Three Coulomb attractions of strengths 3, 1 and 4 between masses 3, 4 and 6

In the 3D continuum (ħ = 1), three particles with masses 3, 4 and 6 have
H = p₁²/6 + p₂²/8 + p₃²/12 − 3/r₁₂ − 1/r₁₃ − 4/r₂₃.
E is the bottom of the spectrum at zero total momentum.

Final and intermediate bounds are rounded outwards (lower ones down, upper ones up), with their coefficients rounded in the safe direction and the minima after the result to the nearest. Gaps come from the printed bounds.

1. Pairs. If the momentum k is conjugate to a separation r, then ak² − g/r is a hydrogen atom, so at least −g²/(4a). A sum of such terms is at least the sum of their minima. If each particle splits its kinetic energy equally among its pairs, they get a = 7/48, 1/8, 5/48, and E ≥ −(9/(7/48) + 1/(1/8) + 16/(5/48))/4 = −1954/35 ≥ −55.83.

2. Pairs at zero total momentum. Each of these momenta is conjugate to its pair's separation, and is squared using p₁ + p₂ + p₃ = 0:
k₁₂ = 0.77p₁ − 0.23p₂, k₁₂² = 0.77p₁² + 0.23p₂² − 0.1771p₃²
k₁₃ = 0.8p₁ − p₃/5, k₁₃² = 0.8p₁² − 0.16p₂² + p₃²/5
k₂₃ = 0.46p₂ − 0.54p₃, k₂₃² = −0.2484p₁² + 0.46p₂² + 0.54p₃²
The kinetic energy is at least 0.204k₁₂² + 0.0722k₁₃² + 0.194k₂₃², term by term:
p₁²: 0.77·0.204 + 0.8·0.0722 − 0.2484·0.194 ≤ 1/6
p₂²: 0.23·0.204 − 0.16·0.0722 + 0.46·0.194 ≤ 1/8
p₃²: −0.1771·0.204 + 0.2·0.0722 + 0.54·0.194 ≤ 1/12
So E ≥ −(9/0.204 + 1/0.0722 + 16/0.194)/4 ≥ −35.12.

3. Local energy. The positive ψ = exp(−36r₁₂/7 − 2r₁₃ − 9.6r₂₃) cancels every 1/r, and by Barta's inequality E is at least the least value of
Hψ/ψ = −54/7 − 1 − 19.2 − (24/7)·cos θ₁ − (432/35)·cos θ₂ − 3.2·cos θ₃,
where θᵢ is the triangle's angle at i. With unit vectors eᵢ along the opposite sides, taken round the triangle, Σ wᵢ cos θᵢ = w₁w₂w₃(Σ 1/wᵢ² − |Σ eᵢ/wᵢ|²)/2. Dropping the square leaves ((432/35)·(24/7)/3.2 + (432/35)·3.2/(24/7) + (24/7)·3.2/(432/35))/2 ≈ 12.817. So E ≥ −40.74.

4. A trial state. Any state's mean energy bounds E from above. Put r₁₂ = x + y, r₁₃ = x + z, r₂₃ = y + z, with volume r₁₂r₁₃r₂₃ dx dy dz. For the weight exp(−αx − βy − γz), let Π = αβγ. In units of 1/Π³, the overlap (the integral of 1) is 2(α + β + γ)(αβ + αγ + βγ) − 4Π, and the integral of 1/r₁₂ is 2α²β² + (α + β + γ)Π. By parts, ψ = e^(−F) has ⟨p²⟩ = ⟨∇²F⟩/2. Take ψ = exp(−2r₁₂ − 3r₁₃/2 − 4r₂₃).
ψ² has (α, β, γ) = (7, 12, 11), Π = 924 and overlap 2·30·293 − 4·924 = 13884. 1/r₁₂ gives 2·84² + 27720 = 41832, 1/r₁₃ gives 2·77² + 27720 = 39578 and 1/r₂₃ gives 2·132² + 27720 = 62568.
Then p₁² gives 2·41832 + (3/2)·39578 = 143031, p₂² gives 2·41832 + 4·62568 = 333936 and p₃² gives (3/2)·39578 + 4·62568 = 309639. The kinetic energy is (1/6)·143031 + (1/8)·333936 + (1/12)·309639 = 365535/4 and the net attraction is 3·41832 + 39578 + 4·62568 = 415346.
Multiplying the exponents by λ gives ⟨H⟩ ≤ 6.5820λ² − 29.915λ. At λ ≈ 2.272, E ≤ −29.915²/(4·6.5820) ≤ −33.99.

Result: −35.12 ≤ E ≤ −33.99. Relative to the trial state's total binding, 33.99, the gaps are 64.3% (equal shares), 3.3% (tuned shares) and 19.9% (local energy). A large basis gives −34.09 (uncertified), 1.03 above the lower bound and 0.1 below the upper.

In the trial state at λ = 2.272, ⟨p₁²⟩ ≈ 53.178, ⟨p₂²⟩ ≈ 124.16 and ⟨p₃²⟩ ≈ 115.12. The pair terms of step 2 then average:
12: 0.204·49.116 − 3·6.8455 ≈ −10.52, against the minimum −11.03
13: 0.0722·45.701 − 6.4766 ≈ −3.18, against the minimum −3.46
23: 0.194·106.07 − 4·10.239 ≈ −20.38, against the minimum −20.62

Second case. Three particles with masses 3, 4 and 6 have
H = p₁²/6 + p₂²/8 + p₃²/12 − 3/r₁₂ − 2/r₁₃ − 2/r₂₃.

1. Pairs. If each particle splits its kinetic energy equally among its pairs, they get a = 7/48, 1/8, 5/48, and E ≥ −(9/(7/48) + 4/(1/8) + 4/(5/48))/4 = −1156/35 ≥ −33.03.

2. Pairs at zero total momentum.
k₁₂ = 0.56p₁ − 0.44p₂, k₁₂² = 0.56p₁² + 0.44p₂² − 0.2464p₃²
k₁₃ = 0.55p₁ − 0.45p₃, k₁₃² = 0.55p₁² − 0.2475p₂² + 0.45p₃²
k₂₃ = p₂/2 − p₃/2, k₂₃² = −p₁²/4 + p₂²/2 + p₃²/2
The kinetic energy is at least 0.212k₁₂² + 0.149k₁₃² + 0.137k₂₃², term by term:
p₁²: 0.56·0.212 + 0.55·0.149 − (1/4)·0.137 ≤ 1/6
p₂²: 0.44·0.212 − 0.2475·0.149 + (1/2)·0.137 ≤ 1/8
p₃²: −0.2464·0.212 + 0.45·0.149 + (1/2)·0.137 ≤ 1/12
So E ≥ −(9/0.212 + 4/0.149 + 4/0.137)/4 ≥ −24.63.

3. Local energy. The positive ψ = exp(−36r₁₂/7 − 4r₁₃ − 4.8r₂₃) cancels every 1/r, and by Barta's inequality E is at least the least value of
Hψ/ψ = −54/7 − 4 − 4.8 − (48/7)·cos θ₁ − (216/35)·cos θ₂ − 3.2·cos θ₃,
where θᵢ is the triangle's angle at i. With unit vectors eᵢ along the opposite sides, taken round the triangle, Σ wᵢ cos θᵢ = w₁w₂w₃(Σ 1/wᵢ² − |Σ eᵢ/wᵢ|²)/2. Here that vector's length is at least 5/16 − 7/48 − 35/216 ≥ 0, so the cosine terms are largest on a line with particle 3 in the middle, where they give 48/7 + 216/35 − 3.2 = 344/35. So E ≥ −26.35.

4. A trial state. Take ψ = exp(−5r₁₂/2 − 5r₁₃/2 − 3r₂₃).
ψ² has (α, β, γ) = (10, 11, 11), Π = 1210 and overlap 2·32·341 − 4·1210 = 16984. 1/r₁₂ gives 2·110² + 38720 = 62920, 1/r₁₃ gives 2·110² + 38720 = 62920 and 1/r₂₃ gives 2·121² + 38720 = 68002.
Then p₁² gives (5/2)·62920 + (5/2)·62920 = 314600, p₂² gives (5/2)·62920 + 3·68002 = 361306 and p₃² gives (5/2)·62920 + 3·68002 = 361306. The kinetic energy is (1/6)·314600 + (1/8)·361306 + (1/12)·361306 = 1532465/12 and the net attraction is 3·62920 + 2·62920 + 2·68002 = 450604.
Multiplying the exponents by λ gives ⟨H⟩ ≤ 7.5192λ² − 26.531λ. At λ ≈ 1.764, E ≤ −26.531²/(4·7.5192) ≤ −23.40.

Result: −24.63 ≤ E ≤ −23.40. Relative to the trial state's total binding, 23.40, the gaps are 41.2% (equal shares), 5.3% (tuned shares) and 12.6% (local energy). A large basis gives −23.45 (uncertified).

In the trial state at λ = 1.764, ⟨p₁²⟩ ≈ 57.639, ⟨p₂²⟩ ≈ 66.196 and ⟨p₃²⟩ ≈ 66.196. The pair terms of step 2 then average:
12: 0.212·45.093 − 3·6.5350 ≈ −10.05, against the minimum −10.61
13: 0.149·45.106 − 2·6.5350 ≈ −6.35, against the minimum −6.71
23: 0.137·51.786 − 2·7.0629 ≈ −7.03, against the minimum −7.30

Third case. Three particles with masses 3, 4 and 6 have
H = p₁²/6 + p₂²/8 + p₃²/12 − 3/r₁₂ − 2/r₁₃ − 3/r₂₃.

1. Pairs. If each particle splits its kinetic energy equally among its pairs, they get a = 7/48, 1/8, 5/48, and E ≥ −(9/(7/48) + 4/(1/8) + 9/(5/48))/4 = −1576/35 ≥ −45.03.

2. Pairs at zero total momentum.
k₁₂ = 5p₁/8 − 3p₂/8, k₁₂² = 5p₁²/8 + 3p₂²/8 − 15p₃²/64
k₁₃ = 2p₁/3 − p₃/3, k₁₃² = 2p₁²/3 − 2p₂²/9 + p₃²/3
k₂₃ = p₂/2 − p₃/2, k₂₃² = −p₁²/4 + p₂²/2 + p₃²/2
The kinetic energy is at least 4k₁₂²/21 + 15k₁₃²/112 + k₂₃²/6, term by term:
p₁²: (5/8)(4/21) + (2/3)(15/112) − (1/4)(1/6) = 1/6
p₂²: (3/8)(4/21) − (2/9)(15/112) + (1/2)(1/6) = 1/8
p₃²: −(15/64)(4/21) + (1/3)(15/112) + (1/2)(1/6) = 1/12
So E ≥ −(9/(4/21) + 4/(15/112) + 9/(1/6))/4 = −7867/240 ≥ −32.78.

3. Local energy. The positive ψ = exp(−36r₁₂/7 − 4r₁₃ − 7.2r₂₃) cancels every 1/r, and by Barta's inequality E is at least the least value of
Hψ/ψ = −54/7 − 4 − 10.8 − (48/7)·cos θ₁ − (324/35)·cos θ₂ − 4.8·cos θ₃,
where θᵢ is the triangle's angle at i. Dropping the square leaves ((324/35)·(48/7)/4.8 + (324/35)·4.8/(48/7) + (48/7)·4.8/(324/35))/2 ≈ 11.630. So E ≥ −34.15.

4. A trial state. Take ψ = exp(−r₁₂ − r₁₃ − 3r₂₃/2).
ψ² has (α, β, γ) = (4, 5, 5), Π = 100 and overlap 2·14·65 − 4·100 = 1420. 1/r₁₂ gives 2·20² + 1400 = 2200, 1/r₁₃ gives 2·20² + 1400 = 2200 and 1/r₂₃ gives 2·25² + 1400 = 2650.
Then p₁² gives 2200 + 2200 = 4400, p₂² gives 2200 + (3/2)·2650 = 6175 and p₃² gives 2200 + (3/2)·2650 = 6175. The kinetic energy is (1/6)·4400 + (1/8)·6175 + (1/12)·6175 = 48475/24 and the net attraction is 3·2200 + 2·2200 + 3·2650 = 18950.
Multiplying the exponents by λ gives ⟨H⟩ ≤ 1.4224λ² − 13.345λ. At λ ≈ 4.691, E ≤ −13.345²/(4·1.4224) ≤ −31.30.

Result: −32.78 ≤ E ≤ −31.30. Relative to the trial state's total binding, 31.30, the gaps are 43.9% (equal shares), 4.7% (tuned shares) and 9.1% (local energy). A large basis gives −31.34 (uncertified).

Since ⟨k²⟩ ≥ ⟨1/r⟩², step 2 also shows that the true ground state has Σ a(⟨1/r⟩ − g/(2a))² ≤ 32.78 − 31.30 = 1.48. Hence
⟨1/r₁₂⟩ lies within √(1.48/(4/21)) of 3/(2·(4/21)), so between 5.08 and 10.67; the trial state has 7.27.
⟨1/r₁₃⟩ lies within √(1.48/(15/112)) of 2/(2·(15/112)), so between 4.14 and 10.80; the trial state has 7.27.
⟨1/r₂₃⟩ lies within √(1.48/(1/6)) of 3/(2·(1/6)), so between 6.02 and 11.98; the trial state has 8.75.